A moment bootstrap for the spinless t–V model on a chain with triangles, four-rings and four sites per cell at n = 1/2

Spinless fermions move on an infinite one-dimensional lattice with sites A, B, C and D in each cell. Each cell's bonds, with the far end's cell offset in brackets, are of five types:
  α: A–D
  β: B–C
  γ: C–D, C–D(1)
  δ: B–B(1)
  ζ: C–C(1)
Coordination numbers are 1 for A, 3 for B and D, and 5 for C.

  H = Σ_bonds [−t T_ij + V q_i q_j],

with T_ij = c†_i c_j + h.c. and q_i = n_i − ½. Here t = 1 and V = 1.5. There are n = 1/2 fermions per site, or 2 per cell, and e is the ground-state energy per site. Which families of operators raise the lower bound on e most?

Bounds on e are rounded outwards (lower ones down, upper ones up), and a tiny safety margin can shift even round values. Gaps and percentages come from the rounded bounds.

For any operators O_a, the matrix ⟨O_a† O_b⟩ is positive semidefinite. The expectation values (moments) of a ground state averaged over the symmetries of H obey this. So the least energy of all symmetric moments that do, and that have the given density, is a lower bound, which a sum of squares certifies. Sites are named by position, so B1 is site B of cell 1. The equations of motion
  [c(A0), H] = −c(D0) + 1.5 q(D0) c(A0),
  [c(B1), H] = −[c(B0) + c(C1) + c(B2)] + 1.5 [q(B0) + q(C1) + q(B2)] c(B1),
  [c(C1), H] = −[c(C0) + c(B1) + c(D1) + c(C2) + c(D2)] + 1.5 [q(C0) + q(B1) + q(D1) + q(C2) + q(D2)] c(C1)
suggest which O to try.

Positive density matrices on single bonds, kept throughout, give e ≥ −2.0626. At that optimum the amplitudes g = ⟨c†_i c_j⟩ around site C have Σg² = 5 × 0.500² ≈ 1.250, above Pauli's limit ⟨n⟩(1 − ⟨n⟩) = 0.500 × 0.500 ≈ 0.250. Operators are taken from windows: those of radius 0 to 3, counted in bonds, around the sites B0 C0 A1 B1 C1 D1 hold 6, 12, 20 and 28 sites. Taking as O every c_i and c†_i in the largest window gives −1.2790. With windows of radius 0, 1, 2 and 3 this bound is −1.3863, −1.3023, −1.2838 and −1.2790.

Upper bounds come from trial states. Uncorrelated sites, filled at random, have energy 0. A Hartree–Fock state in a doubled cell (densities that differ by up to 0.61 on equivalent sites) gives e ≤ −0.8827. Matrix-product states of bond dimension 16, 40 and 100 give e ≤ −0.8933, −0.8957 and −0.8960. A gap is the distance from a lower bound to −0.8960, relative to the energy 0.8960 gained over the uncorrelated sites.

Each round now tries every remaining family and keeps the best. One-site operators fill the window of radius 1, and the others that of radius 0, which has 7 bonds. Here a pair i, j is a bond; a triple i, j, k is any three connected sites; l is two bonds from i. Adjoints are included. The 6-site ρ is the density matrix of the sites B0 C0 A1 B1 C1 D1. A ground state also has ⟨[H, O]⟩ = 0, which is tried for number-conserving O of low degree whose equation needs no new moments. Each entry is the rise of the rounded lower bound, in percent of the distance 0.3830 from −1.2790 to the upper bound, and 0 stands for anything under 0.05.
family | new moments at first | round 1 | round 2 | round 3 | round 4
{n_i, c†_i c_j} | 68 | 68.0 | 0.4 | 0 | 0
c_i c_j | 11 | 33.6 | 0 | 0 | 0
q_i c_j | 182 | 82.9 | kept | kept | kept
q_i q_j | 9 | 48.6 | 0 | 0 | 0
c†_i c_j c_k | 373 | 0 | 4.3 | kept | kept
c_i c_j c_k | 53 | 48.6 | 0.2 | 0 | 0
c†_i c_l | 17 | 0 | 0 | 0 | 0
6-site ρ | 251 | 67.9 | 3.3 | 0.3 | 0.3
⟨[H, O]⟩ = 0 | 0 | no equations | 2.0 | 1.8 | kept
Once q_i c_j is in, the gain from c†_i c_j c_k grows from 0% to 4.3%. Once q_i c_j is in, the gain from ⟨[H, O]⟩ = 0 grows from 0% to 2.0%. Most of what {n_i, c†_i c_j} offered in round 1 is also supplied by q_i c_j. Most of what 6-site ρ offered in round 1 is also supplied by q_i c_j.

In the ladder each row adds to those above it. The last columns are some uncertified means at one optimum. Sums and limits use their unrounded values.
added | moments | largest matrix | seconds for this solve alone | lower bound | gap | T_ij on β | T_ij on γ | q_i q_j on γ | T_ij on δ | T_ij on ζ | Σg² | Pauli's limit
bonds only | 14 | 2 | <0.1 | −2.0626 | 130% | 1.000 | 1.000 | −0.250 | 1.000 | 1.000 | 1.250 | 0.250
c_i | 73 | 28 | <0.1 | −1.2790 | 43% | 0.317 | 0.367 | −0.250 | 0.564 | 0.435 | 0.187 | 0.250
q_i c_j | 255 | 42 | <0.1 | −0.9614 | 7.3% | 0.304 | 0.339 | −0.052 | 0.512 | 0.400 | 0.161 | 0.249
c†_i c_j c_k | 618 | 69 | 0.3 | −0.9449 | 5.5% | 0.252 | 0.326 | −0.040 | 0.534 | 0.434 | 0.163 | 0.249
⟨[H, O]⟩ = 0 | 618 | 69 | 0.3 | −0.9380 | 4.7% | 0.257 | 0.283 | −0.027 | 0.534 | 0.456 | 0.161 | 0.249
6-site ρ | 737 | 69 | 0.6 | −0.9370 | 4.6% | 0.256 | 0.281 | −0.027 | 0.534 | 0.459 | 0.161 | 0.249
all the others at once | 794 | 69 | 0.7 | −0.9370 | 4.6% | 0.255 | 0.281 | −0.027 | 0.535 | 0.459 | 0.161 | 0.249

From the bound −0.9370 after round 4, leaving out c_i costs 0.1854; q_i c_j costs 0.0714; c†_i c_j c_k costs 0.0077; ⟨[H, O]⟩ = 0 costs 0.0066; 6-site ρ costs 0.0010.

The gap 0.0410 of the best bound splits among the terms of H by the difference of their uncertified means:
term | coefficient per site | mean in the bound | in the best trial state | part of the gap
T_ij on α bonds | −0.25 | 0.8999 | 0.8677 | 0.0081
q_i q_j on α bonds | 0.375 | −0.2118 | −0.1989 | 0.0048
T_ij on β bonds | −0.25 | 0.2554 | 0.2919 | −0.0091
q_i q_j on β bonds | 0.375 | −0.1092 | −0.0916 | 0.0066
T_ij on γ bonds | −0.5 | 0.2811 | 0.3150 | −0.0170
q_i q_j on γ bonds | 0.75 | −0.0266 | −0.0391 | −0.0094
T_ij on δ bonds | −0.25 | 0.5345 | 0.4952 | 0.0098
q_i q_j on δ bonds | 0.375 | −0.1756 | −0.1350 | 0.0152
T_ij on ζ bonds | −0.25 | 0.4592 | 0.4074 | 0.0130
q_i q_j on ζ bonds | 0.375 | −0.1415 | −0.0909 | 0.0190

Result: −0.9370 ≤ e ≤ −0.8960, a gap of 4.6%. The best mean-field energy found, −0.8827, is too high by 0.0133 to 0.0543.